Moment hierarchy for the spin-2 Heisenberg model on a bond-depleted checkerboard lattice, J = (1, 0.5, 1, 0.8)

Spins 2 sit on an infinite checkerboard lattice with 1/3 of its bonds removed. Its 2D cell has four sites (A1, A2, B, C), and B(1,0) is B shifted by (1,0) cells. Each cell's eight bonds form four symmetry classes:
class 1, J₁ = 1: A1–B, A2–B (making three-site paths)
class 2, J₂ = 0.5: A1–B(1,0), A2–B(1,0) (making three-site paths)
class 3, J₃ = 1: A1–C, A2–C(0,1) (making three-site paths)
class 4, J₄ = 0.8: A1–A1(1,0), A2–A2(1,0) (making chains)
H = Σ J Sᵢ·Sⱼ counts each bond once, with ħ = 1. Bound the ground-state energy per site, e.

Bounds and proved ranges are rounded outwards (lower ends down, upper ends up), and a tiny safety margin can shift even round values. Gaps and percentages come from the printed numbers.

Let c₁, c₂, c₃, c₄ be the means of ⟨S·S⟩ over each class. Then e = 0.5 c₁ + 0.25 c₂ + 0.5 c₃ + 0.4 c₄. Adding angular momenta shows c₁ + c₃ ≥ −10 on a two-arm star (A1, B, C), 2c₃ ≥ −10 on a two-arm star (C, A1, A2(0,−1)), c₁ + c₃ + c₄ ≥ −14 on a three-arm star (A1, B, C, A1(1,0)) and c₁ + c₂ + c₄ ≥ −9 on a triangle (A1, B, A1(−1,0)). Multiplying by 0.1, 0.125, 0.15 and 0.25 and summing gives e ≥ −6.6000.

Any state bounds e from above. These repeat a unit along the given cell vectors, perhaps with commuting or disjoint gates on top, so that interval arithmetic can evaluate them on the infinite lattice.
optimized unit | repeated by | e ≤
eight unentangled spins | (2,0) (0,1) | −4.625 + 10⁻⁶
eight spins with 16 commuting gates exp(−iθSᶻSᶻ), one a bond, in local axes | (2,0) (0,1) | −5.1421
one 6-site and two 5-site clusters | (2,0) (0,2) | −5.0552
one 6-site and two 5-site clusters joined by six 2-site gates | (2,0) (0,2) | −5.2227

The matrix ⟨P†Q⟩ over any list of operators is positive semidefinite in every state. A ground state averaged over symmetries keeps its energy, so entries can be equated under translations and 2 point operations, and many vanish or coincide by spin symmetries and time reversal. Optimizing over the remaining entries, or moments, is a semidefinite program, whose dual certificate is verified in interval arithmetic. Lists are centred on A1, B and C, with 1 included, and reach is the sum of an operator's sites' distances from the centre, in bonds. For example, with A1, B, B(1,0) as sites 0 to 2, the matrix's real part, summed over components, includes
P \ Q | S₀ | S₁ | S₂ | iS₀×S₁ | iS₀×S₂
S₀ | 6 | c₁ | c₂ | −c₁ | −c₂
S₁ | c₁ | 6 | ⟨S₁·S₂⟩ | c₁ | 0
S₂ | c₂ | ⟨S₁·S₂⟩ | 6 | 0 | c₂
iS₀×S₁ | −c₁ | c₁ | 0 | 36 − c₁ − ⟨(S₀·S₁)²⟩ | 6⟨S₁·S₂⟩ − Re⟨(S₀·S₁)(S₀·S₂)⟩
iS₀×S₂ | −c₂ | 0 | c₂ | 6⟨S₁·S₂⟩ − Re⟨(S₀·S₁)(S₀·S₂)⟩ | 36 − c₂ − ⟨(S₀·S₂)²⟩

rung | operators added (how many at each centre) | moments | e ≥ | relative gap to −5.2227 | uncertified c₁, c₂, c₃, c₄ | seconds
1 | Sᵢ to reach 1 (6+5+3) | 15 | −6.9376 | 33% | −5.47, 3.45, −6.00, −5.16 | <0.1
2 | Sᵢ to reach 2 (16+15+11) | 53 | −6.9376 | 33% | −5.47, 3.44, −6.00, −5.15 | <0.1
3 | Sᵢ·Sⱼ on bonds to reach 3 (18+18+10) | 161 | −6.9376 | 33% | −5.47, 3.45, −6.00, −5.16 | <0.1
4 | Sᵢ×Sⱼ on bonds to reach 4 (24+22+14) | 394 | −5.5185 | 5.7% | −4.34, 0.72, −4.74, −2.90 | <0.1
5 | rank-2 SᵢSⱼ on bonds to reach 3 (18+18+10) | 394 | −5.5185 | 5.7% | −4.34, 0.72, −4.74, −2.90 | 0.1
6 | products of spins two steps apart to reach 2 (54+42+27) | 1242 | −5.4527 | 4.4% | −4.29, 0.79, −4.70, −2.89 | 0.8
7 | three-spin products to reach 2 (40+24+4) | 1397 | −5.4218 | 3.8% | −4.34, 1.22, −4.70, −3.02 | 1
8 | Sᵢ to reach 4 (51+49+47); Sᵢ·Sⱼ on bonds to reach 4 (24+22+14); Sᵢ×Sⱼ on bonds to reach 6 (49+44+46); rank-2 SᵢSⱼ on bonds to reach 4 (24+22+14); products of spins two steps apart to reach 3 (90+90+27) | 4196 | −5.3845 | 3.1% | −4.33, 1.32, −4.66, −3.06 | 15
Rank 2 is the symmetric traceless part of the tensor product, and pairs two steps apart get all three products. Three-spin products live on connected triples, as Sᵢ(Sⱼ·Sₖ) and Sᵢ·(Sⱼ×Sₖ). The levels of a two-arm star require 2c₄ ≥ −10, but rungs 1, 2 and 3 have −10.32, −10.30 and −10.32. Rung 4 has −5.80.

Starting from rung 7's −5.4218, each group of operators is either dropped or extended by one shell, and the extensions' gains were used to choose rung 8:
operators | e ≥ if dropped | next reach (how many) | moments | e ≥ if extended
Sᵢ | −5.5104 | 3 (31+29+27) | 1723 | −5.4052
Sᵢ·Sⱼ on bonds | −5.4409 | 4 (24+22+14) | 1487 | −5.4214
Sᵢ×Sⱼ on bonds | −5.5443 | 5 (43+38+34) | 2151 | −5.4029
rank-2 SᵢSⱼ on bonds | −5.4218 | 4 (24+22+14) | 1487 | −5.4218
products of spins two steps apart | −5.4575 | 3 (90+90+27) | 1910 | −5.4169
three-spin products | −5.4527 | 3 (84+72+36) | 2438 | −5.4036
Dropping Sᵢ×Sⱼ on bonds costs most, 0.1225 or 62% of that rung's gap. Of the extensions that were run, that of Sᵢ×Sⱼ on bonds gains most, 0.0189 or 9.5% of that rung's gap.

Rung 8 raises the −6.6000 worked out above to −5.3845, with a separate certificate that isn't printed. So −5.3845 ≤ e ≤ −5.2227, which is 0.5977 to 0.7595 below the unentangled state's −4.625. Minimizing and maximizing a mean under rung 7 and e ≤ −5.2227 bounds it too.
symmetry-averaged mean | rung 8, uncertified | best trial state | proved range
c₁ | −4.326 | −4.715 | −4.989 to −2.654
c₂ | 1.323 | 3.105 | −2.160 to 3.913
c₃ | −4.657 | −4.523 | not run
c₄ | −3.059 | −3.450 | −4.411 to −0.674
S·S on A1–C(−1,0) (2 steps) | 2.749 | not run | −0.024 to 3.952
S·S on A1–A2 (2 steps) | 3.462 | not run | ≥ −0.609
S·S on A1–A2(1,−1) (3 steps) | −2.643 | not run | −4.275 to 0.149
S·S on A1–B(0,−1) (3 steps) | −3.197 | not run | not run
S·S on A1–A1(0,1) (4 steps) | 3.255 | not run | not run

At other values of J₃, rung 7 and a state with commuting gates, its repeating unit and angles chosen afresh for each row, give these bounds, beside the rung's uncertified means:
J₃ | e ≥ | e ≤ | relative gap | c₁ | c₂ | c₃ | c₄ | S·S on A1–C(−1,0)
0.25 | −3.7410 | −3.5318 | 5.9% | −4.64 | 2.03 | −4.07 | −3.55 | 3.27
0.5 | −4.2752 | −4.0530 | 5.5% | −4.53 | 1.77 | −4.43 | −3.37 | 3.11
0.75 | −4.8402 | −4.5920 | 5.4% | −4.42 | 1.47 | −4.60 | −3.18 | 2.91
1.25 | −6.0139 | −5.6997 | 5.5% | −4.27 | 1.01 | −4.77 | −2.88 | 2.59
1.5 | −6.6128 | −6.2627 | 5.6% | −4.20 | 0.84 | −4.81 | −2.78 | 2.48
2 | −7.8244 | −7.4000 | 5.7% | −4.10 | 0.59 | −4.87 | −2.62 | 2.31